Contact forces on a line: energy bounds for AAB, ABB and AABB with masses 6 : 1

Particles on a continuous line, at zero total momentum, have H = Σpᵢ²/2mᵢ − Σgᵢⱼ δ(xᵢ − xⱼ), with ħ = 1, masses m_A = 6 and m_B = 1, and couplings g_AA = 1, g_AB = 4 and g_BB = 1. Like particles are bosons. Bound the bottom E of the spectrum of AAB, ABB and AABB, and test its stability.

Bounds given as decimals are rounded outwards (lower ones down, upper ones up), and decimal values of ε down. Percentages come from the printed numbers.

Pairs. If the kinetic energy is shared out as Σaᵢⱼpᵢⱼ², with pᵢⱼ conjugate to xᵢ − xⱼ, each attractive pair contributes at least −g²/4a. With μ the reduced mass, the naive a = 1/[2μ(N − 1)], for N particles, drops the pairs' overall motion, and Hall and Post's a = (mᵢ + mⱼ)/(2μΣm) does not. Their optimized version also mixes spectators' momenta into each pᵢⱼ (particles are numbered alphabetically). Percentages are gaps to the best upper bound, relative to its size.
For AAB, the attractive pairs AA and AB get a = (1/12, 7/24) and E ≥ −3 + 2 × (−96/7) = −213/7 (46%), or a = (2/13, 49/156) and E ≥ −13/8 + 2 × (−624/49) ≥ −27.10 (30%). With p₁₂ = (p₁ − p₂)/2 and p₁₃ = (p₁ − p₃)/2 + (1/6)p₂, the shares can be a = (0.08000, 0.3900), rounded down, and E ≥ −23.64 (13%).
For ABB, the attractive pairs AB and BB get a = (7/24, 1/2) and E ≥ 2 × (−96/7) − 1/2 = −391/14 (78%), or a = (49/96, 1/4) and E ≥ 2 × (−384/49) − 1 = −817/49 (6.2%). With p₁₂ = (p₁ − p₂)/2 + (3/8)p₃ and p₂₃ = (p₂ − p₃)/2, the shares can be a = (0.5267, 0.1934), rounded down, and E ≥ −16.49 (5.1%).
For AABB, the attractive pairs AA, AB and BB get a = (1/18, 7/36, 1/3) and E ≥ −9/2 + 4 × (−144/7) − 3/4 = −2451/28 (93%), or a = (1/7, 7/24, 1/7) and E ≥ −7/4 + 4 × (−96/7) − 7/4 = −817/14 (29%). With p₁₂ = (p₁ − p₂)/2, p₁₃ = (p₁ − p₃)/2 + (3/13)p₂ + (4/13)p₄ and p₃₄ = (p₃ − p₄)/2, the shares can be a = (0.06741, 0.3423, 0.1067), rounded down, and E ≥ −52.80 (17%).

Orderings. Cut space into the orderings of the particles, and split each contact's g into shares y and y′ for the two orderings that meet there. In one ordering, give the particles numbers u that step up by y from left to right. Completing the squares |∂ᵢΨ + 2mᵢuᵢΨ|², with Σmu shifted to 0, absorbs those shares and leaves the energy ε = −2[Σmu² − (Σmu)²/Σm], so E ≥ min ε. One choice is y = g/2. Another is Barta's, 2mᵢuᵢ = −∂ᵢ ln ψ for ψ = exp(−Σκᵢⱼ|xᵢ − xⱼ|) with κ = μg, and then ε is ψ's local energy. Mirror images are counted together.
For AAB, κ = 3 (AA) and 24/7 (AB).
ordering | ε for y = g/2 | 2mu from ψ | its ε
AAB | −141/13 | −45/7, −3/7, 48/7 | −2643/98
ABA | −96 | −45/7, 0, 45/7 | −675/98
Halving is limited by ABA, where u = (0, 2, 4) and E ≥ −2[100 − 26²/13] = −96 (360%). Barta's choice is limited by AAB, and gives E ≥ −2643/98 (29%).
For ABB, κ = 24/7 (AB) and 1/2 (BB).
ordering | ε for y = g/2 | 2mu from ψ | its ε
ABB | −247/16 | −48/7, 41/14, 55/14 | −15.93
BAB | −16 | −55/14, 0, 55/14 | −15.44
Halving is limited by BAB, where u = (0, 2, 4) and E ≥ −2[40 − 16²/8] = −16 (1.9%). Barta's choice is limited by ABB, and gives E ≥ −15.93 (1.5%).
For AABB, κ = 3 (AA), 24/7 (AB) and 1/2 (BB).
ordering | ε for y = g/2 | 2mu from ψ | its ε
AABB | −649/28 | −69/7, −27/7, 89/14, 103/14 | −1585/28
ABAB | −880/7 | −69/7, −1/2, 3, 103/14 | −1009/28
ABBA | −487/4 | −69/7, −1/2, 1/2, 69/7 | −16.45
BAAB | −87/4 | −103/14, −3, 3, 103/14 | −55.63
Halving is limited by ABAB, where u = (0, 2, 4, 6) and E ≥ −2[136 − 32²/14] = −880/7 (178%). Barta's choice is limited by AABB, and gives E ≥ −1585/28 (25%).

Best shares. Maximizing min ε, with y + y′ ≥ g at each contact, is a convex problem, whose solution is rounded here. The last column compares its multipliers with the orderings' probabilities in the best one-term trial state shown below, each rounded so that they add up to 1. For AAB:
ordering | y | ε | probability
AAB | 0.5, 3.05 | −21.61 | 0.789 / 0.712
ABA | 0.95, 0.95 | −21.66 | 0.211 / 0.288
So E ≥ −21.66, and with six decimals in y, E ≥ −21.62 (3.7%, 0.05 s).
For ABB:
ordering | y | ε | probability
ABB | 2.019, 0.5 | −15.70 | 0.538 / 0.534
BAB | 1.981, 1.981 | −15.70 | 0.462 / 0.466
So E ≥ −15.70, and with six decimals in y, E ≥ −15.6962 (0.0038%, 0.01 s).
For AABB:
ordering | y | ε | probability
AABB | 0.5, 3.1, 0.5 | −46.19 | 0.344 / 0.300
ABAB | 0.91, 0.9, 2.87 | −46.12 | 0.289 / 0.325
ABBA | 1.13, 0.5, 1.13 | −45.96 | 0.061 / 0.093
BAAB | 3.09, 0.5, 3.09 | −46.13 | 0.306 / 0.282
So E ≥ −46.19, and with six decimals in y, E ≥ −46.14 (1.9%, 0.02 s).

Upper bounds. The state exp(−Σ c × gap between neighbours) is continuous if each rate c depends only on the two groups that the gap separates, and an ordering then has weight Π1/c, as does its mirror image.
For AAB, ψ has c = 45/7 (A|AB) and 48/7 (B|AA), and the weighted mean of its ε gives E ≤ −19.98. Rates (7.8, 6.3) give −20.65, and a sum of six such terms gives −20.85 (0.2 s).
For ABB, ψ has c = 48/7 (A|BB) and 55/14 (B|AB), and the weighted mean of its unrounded ε gives E ≤ −15.69. A sum of six such terms gives −15.6956 (0.06 s).
For AABB, ψ has c = 69/7 (A|ABB), 103/14 (B|AAB), 96/7 (AA|BB) and 145/14 (AB|AB), and the weighted mean of its unrounded ε gives E ≤ −43.66. Rates (12, 6.9, 13, 12) give −44.86, and a sum of six such terms gives −45.27 (1.1 s).

Result. The same method bounds the fragments, whose energies are the break-up thresholds. For AAB, −21.62 ≤ E ≤ −20.85. The thresholds obey E(AB) ≥ −48/7 and E(AA) ≥ −3/2, so AAB is stable by at least 13. For ABB, −15.6962 ≤ E ≤ −15.6956. The thresholds obey E(AB) ≥ −48/7 and E(BB) ≥ −1/4, so ABB is stable by at least 8.8. For AABB, −46.14 ≤ E ≤ −45.27. The thresholds obey E(AAB) ≥ −21.62, E(ABB) ≥ −15.70, E(AB) + E(AB) ≥ −13.72 and E(BB) + E(AA) ≥ −1.75, so AABB is stable by at least 23.